Moment hierarchy for the spin-1/2 anisotropic XY model on the bond-decorated honeycomb lattice, η = 0.5

Spins 1/2 with Pauli matrices X, Y, Z sit on the infinite honeycomb lattice with an extra site on every bond. Its 2D cell has five sites (A1, A2, B1 to B3), and B2(−1,0) is B2 shifted by (−1,0) cells. Each cell's six bonds are equivalent, with J = 1: A1–B1, A1–B2(−1,0), A1–B3(0,−1), A2–B1, A2–B2, A2–B3.
H = Σ J (XᵢXⱼ + η YᵢYⱼ) counts each bond once, with η = 0.5. Bound the ground-state energy per site, e.

Bounds and proved ranges are rounded outwards (lower ends down, upper ends up). Gaps and percentages come from the printed numbers.

Let x be the mean of ⟨XX⟩ over the bonds and y that of ⟨YY⟩ over the bonds. Then e = 1.2 x + 0.6 y. Squares give a first bound. Products are symmetrized, so that anticommuting strings cancel, and a string outside H is bounded by ±1.
Call A1 site 0 and B1, B2(−1,0), B3(0,−1) sites 1 to 3, with T₁ = X₀X₁+X₀X₂+X₀X₃ and T₂ = Y₀Y₁+Y₀Y₂+Y₀Y₃. For V = 3.8 + T₁ + 0.5 T₂,
  0 ≤ V² = 14.44 + 7.6 T₁ + 3.8 T₂ + T₁² + T₁T₂ + 0.25 T₂².
On average T₁ = 3x, T₂ = 3y, T₁² ≤ 9, T₁T₂ ≤ 3 and T₂² ≤ 9, so 22.8 x + 11.4 y ≥ −28.69.
Multiplying by 1/19 gives e ≥ −1.5100.

Any state bounds e from above. These repeat a unit along the given cell vectors, perhaps with commuting or disjoint gates on top, so that interval arithmetic can evaluate them on the infinite lattice.
optimized unit | repeated by | e ≤
five unentangled spins | (1,0) (0,1) | −1.2 + 10⁻⁶
five spins with 6 commuting gates exp(−iθSᶻSᶻ), one a bond, in local axes | (1,0) (0,1) | −1.2489
one 15-site cluster | (1,1) (1,−2) | −1.2420
one 16-site and one 4-site cluster joined by four 4-site gates | (2,−2) (1,1) | −1.2505

The matrix ⟨P†Q⟩ over any list of operators is positive semidefinite in every state. A ground state averaged over symmetries keeps its energy, so entries can be equated under translations and 12 point operations, and many vanish or coincide by spin symmetries and time reversal. Optimizing over the remaining entries, or moments, is a semidefinite program, whose dual certificate is verified in interval arithmetic. Lists are centred on A1 and B1, with 1 included, and reach is the sum of an operator's sites' distances from the centre, in bonds. For example, with A1, B1, B2(−1,0), B3(0,−1) as sites 0 to 3, the matrix's real part includes
P \ Q | X₀ | X₁ | X₂ | iZ₀Y₂ | iZ₀Y₃
X₀ | 1 | x | x | y | y
X₁ | x | 1 | ⟨X₁X₂⟩ | 0 | 0
X₂ | x | ⟨X₁X₂⟩ | 1 | −⟨Z₀Z₂⟩ | 0
iZ₀Y₂ | y | 0 | −⟨Z₀Z₂⟩ | 1 | ⟨Y₂Y₃⟩
iZ₀Y₃ | y | 0 | 0 | ⟨Y₂Y₃⟩ | 1

rung | operators added (how many at each centre) | moments | e ≥ | relative gap to −1.2505 | uncertified x, y | seconds
1 | X, Y, Z to reach 1 (12+9); H's own bond strings to reach 1 (6+4) | 9 | −1.3417 | 7.3% | −0.89, −0.45 | <0.1
2 | X, Y, Z to reach 6 (120+123); H's own bond strings to reach 7 (36+36) | 210 | −1.3417 | 7.3% | −0.89, −0.45 | <0.1
3 | other Pauli strings on bonds to reach 5 (84+70) | 376 | −1.2613 | 0.86% | −0.95, −0.21 | 0.2
4 | products of spins two steps apart to reach 2 (54+45) | 625 | −1.2562 | 0.46% | −0.95, −0.19 | 0.4
5 | three-spin products to reach 3 (162+135) | 1279 | −1.2520 | 0.12% | −0.95, −0.18 | 1
6 | H's own bond strings to reach 15 (144+144); other Pauli strings on bonds to reach 11 (294+294); products of spins two steps apart to reach 6 (189+171); three-spin products to reach 5 (162+189) | 4245 | −1.2513 | 0.064% | −0.95, −0.18 | 25
Three-spin products live on connected triples.

Starting from rung 5's −1.2520, each group of operators is either dropped or extended by one shell, and the extensions' gains were used to choose rung 6:
operators | e ≥ if dropped | next reach (how many) | moments | e ≥ if extended
X, Y, Z | −1.2523 | 7 (165+153) | 1567 | −1.2520
H's own bond strings | −1.2526 | 9 (60+52) | 1402 | −1.2519
other Pauli strings on bonds | −1.2527 | 7 (126+126) | 1515 | −1.2518
products of spins two steps apart | −1.2521 | 4 (108+99) | 1621 | −1.2519
three-spin products | −1.2562 | 5 (162+189) | 1570 | −1.2520
Dropping three-spin products costs most, 0.0042 or 280% of that rung's gap. Adding other Pauli strings on bonds gained 0.0804 at first, but only 0.0007 of that is lost by dropping them now.

Rung 6 raises the −1.5100 worked out above to −1.2513, with a separate certificate that isn't printed. So −1.2513 ≤ e ≤ −1.2505. Diagonalizing 10 sites with periods (1,0) (1,−2) gives an uncertified −1.2527, which the lower bound rules out for the infinite lattice. Minimizing and maximizing a mean under rung 5 and e ≤ −1.2505 bounds it too.
symmetry-averaged mean | rung 6, uncertified | best trial state | proved range
x | −0.955 | −0.957 | −0.968 to −0.935
y | −0.176 | −0.170 | −0.214 to −0.148
XX on A1–A2 (2 steps) | 0.913 | not run | 0.878 to 0.939
XX on A1–B2 (3 steps) | −0.926 | not run | −0.948 to −0.892
XX on A1–A1(1,0) (4 steps) | 0.912 | not run | 0.865 to 0.941

At other values of η, rung 5 and a state with commuting gates, its repeating unit and angles chosen afresh for each row, give these bounds, beside the rung's uncertified means:
η | e ≥ | e ≤ | relative gap | x | y | XX on A1–A2
−0.1 | −1.2021 | −1.2019 | 0.017% | −1.00 | 0.03 | 1.00
0.1 | −1.2021 | −1.2019 | 0.017% | −1.00 | −0.03 | 1.00
0.3 | −1.2183 | −1.2178 | 0.041% | −0.98 | −0.10 | 0.97
0.7 | −1.3060 | −1.2942 | 0.91% | −0.90 | −0.27 | 0.82
0.9 | −1.3847 | −1.3520 | 2.4% | −0.79 | −0.41 | 0.65
1.3 | −1.7288 | −1.7067 | 1.3% | −0.31 | −0.87 | 0.10